Local energies of the spin-½ XXZ two-leg ladder

Each cell n ∈ ℤ has spins aₙ and bₙ of length ½ (ħ = 1), and

H = Σₙ [aˣₙaˣₙ₊₁ + aʸₙaʸₙ₊₁ + bˣₙbˣₙ₊₁ + bʸₙbʸₙ₊₁ + 1.5 (aᶻₙaᶻₙ₊₁ + bᶻₙbᶻₙ₊₁ + aˣₙbˣₙ + aʸₙbʸₙ) + 2.25 aᶻₙbᶻₙ].

Bound the ground-state energy per cell, e, by Barta's inequality with Jastrow functions.

Bounds are rounded outwards (lower ones down, upper ones and ⟨H⟩ up). Gaps come from the printed bounds.

Turning a₁, b₂, a₃, b₄, … by π about z leaves no positive off-diagonal element. The ground state is then nonnegative, so for any ψ > 0, e is an average of the local energy Hψ/ψ per cell over configurations, and at least its minimum. A pattern lists the sites in the order a₁, b₁, a₂, … and repeats.

For ψ = 1 the local energy is 1.3125 on ↑↑, −0.5625 on ↑↓, −0.875 on ↑↑↑↓, −1.1875 on ↑↑↓↓, −3.0625 on ↑↓↓↑, −77/48 on ↑↑↑↓↓↑ and −107/48 on ↑↓↑↓↓↑, and a search of all patterns finds nothing lower than −3.0625.

For ψ = Πₙ u^(2 aᶻₙbᶻₙ) v^(2 bᶻₙaᶻₙ₊₁), lowering aᶻₙ and raising aᶻₙ₊₁ multiplies ψ by u^(−2bᶻₙ + 2bᶻₙ₊₁) v^(−2bᶻₙ₋₁ + 2bᶻₙ); lowering bᶻₙ and raising bᶻₙ₊₁, by u^(−2aᶻₙ + 2aᶻₙ₊₁) v^(−2aᶻₙ₊₁ + 2aᶻₙ₊₂); lowering aᶻₙ and raising bᶻₙ, by v^(−2bᶻₙ₋₁ + 2aᶻₙ₊₁) (with the values before the move).

pattern | local energy | at u = 10/9, v = 3/2
↑↑ | 1.3125 | 1.3125
↑↓ | 0.1875 − 0.75v² | −1.5000
↑↑↑↓ | −0.875 | −0.8750
↑↑↓↓ | −0.1875 − u⁻²v² | −2.0100
↑↓↓↑ | −1.3125 − 0.75v⁻² − u²v⁻² | −2.19453
↑↑↓↑↑↓ | −0.9375 − (1/3)(v² + u²) | −2.0990
↑↓↑↓↓↑ | −1.3125 − 0.25v⁻² − (1/3)(u²v⁻² + u²) | −2.0180

Each piece of the local energy depends on at most five consecutive spins, so a configuration is a path through overlapping words, and the lowest is a cycle. The table shows a few, including the lowest from a search of them all, the pattern ↑↓↓↑, so e ≥ −2.1946.

For ψ = Πₙ u^(2 aᶻₙbᶻₙ) v^(2 (aᶻₙaᶻₙ₊₁ + bᶻₙbᶻₙ₊₁)) w^(2 bᶻₙaᶻₙ₊₁), lowering aᶻₙ and raising aᶻₙ₊₁ multiplies ψ by u^(−2bᶻₙ + 2bᶻₙ₊₁) v^(−2aᶻₙ₋₁ + 2aᶻₙ₊₂) w^(−2bᶻₙ₋₁ + 2bᶻₙ); lowering bᶻₙ and raising bᶻₙ₊₁, by u^(−2aᶻₙ + 2aᶻₙ₊₁) v^(−2bᶻₙ₋₁ + 2bᶻₙ₊₂) w^(−2aᶻₙ₊₁ + 2aᶻₙ₊₂); lowering aᶻₙ and raising bᶻₙ, by v^(−2aᶻₙ₋₁ + 2bᶻₙ₋₁ − 2aᶻₙ₊₁ + 2bᶻₙ₊₁) w^(−2bᶻₙ₋₁ + 2aᶻₙ₊₁).

pattern | local energy | at u = 13/22, v = 17/22, w = 24/25
↑↑ | 1.3125 | 1.3125
↑↓ | 0.1875 − 0.75v⁻⁴w² | −1.7511
↑↑↑↓ | −0.375 − 0.5v² | −0.6736
↑↑↓↓ | −0.1875 − u⁻²v²w² | −1.7635
↑↓↓↑ | −1.3125 − 0.75v⁴w⁻² − u²v²w⁻² | −1.8289
↑↑↑↑↓↓↓↓ | 0.5625 − 0.5u⁻²v⁻² | −1.83565

With words of seven spins, the search finds no cycle below the pattern ↑↑↑↑↓↓↓↓, so e ≥ −1.8357.

For ψ = Πₙ u^(2 aᶻₙbᶻₙ) v^(2 (aᶻₙaᶻₙ₊₁ + bᶻₙbᶻₙ₊₁)) w^(2 (aᶻₙbᶻₙ₊₁ + bᶻₙaᶻₙ₊₁)) t^(2 bᶻₙaᶻₙ₊₂), lowering aᶻₙ and raising aᶻₙ₊₁ multiplies ψ by u^(−2bᶻₙ + 2bᶻₙ₊₁) v^(−2aᶻₙ₋₁ + 2aᶻₙ₊₂) w^(−2bᶻₙ₋₁ + 2bᶻₙ − 2bᶻₙ₊₁ + 2bᶻₙ₊₂) t^(−2bᶻₙ₋₂ + 2bᶻₙ₋₁); lowering bᶻₙ and raising bᶻₙ₊₁, by u^(−2aᶻₙ + 2aᶻₙ₊₁) v^(−2bᶻₙ₋₁ + 2bᶻₙ₊₂) w^(−2aᶻₙ₋₁ + 2aᶻₙ − 2aᶻₙ₊₁ + 2aᶻₙ₊₂) t^(−2aᶻₙ₊₂ + 2aᶻₙ₊₃); lowering aᶻₙ and raising bᶻₙ, by v^(−2aᶻₙ₋₁ + 2bᶻₙ₋₁ − 2aᶻₙ₊₁ + 2bᶻₙ₊₁) w^(2aᶻₙ₋₁ − 2bᶻₙ₋₁ + 2aᶻₙ₊₁ − 2bᶻₙ₊₁) t^(−2bᶻₙ₋₂ + 2aᶻₙ₊₂).

pattern | local energy | at u = 7/12, v = 3/4, w = 21/22, t = 15/16
↑↑ | 1.3125 | 1.3125
↑↓ | 0.1875 − 0.75v⁻⁴w⁴t² | −1.5421
↑↑↑↓ | −0.375t² − 0.5v² | −0.6108
↑↑↓↓ | −0.1875 − u⁻²v²w⁴t⁻² | −1.7490
↑↓↓↑ | −1.3125 − 0.75v⁴w⁻⁴t² − u²v²w⁻⁴t² | −1.7664
↑↑↑↑↓↓↓↓ | 0.5625 − 0.5u⁻²v⁻²t² | −1.7334
↑↓↑↓↓↑↓↑ | −0.5625 − 0.75t⁻² − 0.5u²v⁻²t⁻² | −1.7600

With words of nine spins, the search finds no cycle below the pattern ↑↓↓↑, so e ≥ −1.7664.

A matrix-product state of bond dimension 32 gives e ≤ −1.676. Each row below optimizes one factor for every product of z components of its type and of even degree. Distances count places in the order above. The factors printed above were simplified, so a row of the same type can do better. A gap is the distance to −1.676 as a fraction of |e| ≈ 1.676.

products | factors | e ≥ | gap | some lowest patterns | ⟨H⟩ in ψ | time
pairs, distance ≤ 1 | 2 | −2.140 | 28% | ↑↑↓↓, ↑↓↓↑, ↑↑↓↑↑↓ | −0.606 | 0.02 s
pairs, distance ≤ 2 | 4 | −1.814 | 8.2% | ↑↓, ↓↑, ↑↑↓↓ | −1.430 | 0.02 s
pairs, distance ≤ 3 | 6 | −1.763 | 5.2% | ↑↑↓↓, ↑↓↓↑, ↑↑↑↑↓↓↓↓ | −1.447 | 0.03 s
pairs, distance ≤ 4 | 8 | −1.763 | 5.2% | ↑↑↓↓, ↑↓↓↑, ↑↑↑↑↓↓↓↓ | −1.408 | 0.06 s
pairs, distance ≤ 5 | 10 | −1.750 | 4.4% | ↑↑↓↓, ↑↓↓↑, ↑↑↑↑↓↓↓↓ | −1.365 | 0.2 s
pairs, distance ≤ 6 | 12 | −1.731 | 3.3% | ↑↑↓↓, ↑↓↓↑, ↑↑↑↑↓↓↓↓ | not computed | 1 s
degree ≤ 4, distance ≤ 3 | 8 | −1.747 | 4.2% | ↑↓↓↑, ↑↑↓↓↑↓, ↑↑↑↓↓↓↓↑ | −1.487 | 0.05 s
degree ≤ 4, distance ≤ 4 | 16 | −1.740 | 3.8% | ↑↑↓↓, ↑↓↓↑, ↑↑↓↑↓↓ | −1.543 | 0.1 s

So local energies and that state give −1.731 ≤ e ≤ −1.676. The lower bound comes from the optimized factors of the row “pairs, distance ≤ 6”, by a separate certificate that is not printed. For comparison, locally translation-invariant density matrices on eight spins give e ≥ −1.714 (0.3 s), a gap of 0.038, which is 1.4 times narrower than the 0.055 of local energies. Altogether, with those density matrices, −1.714 ≤ e ≤ −1.676.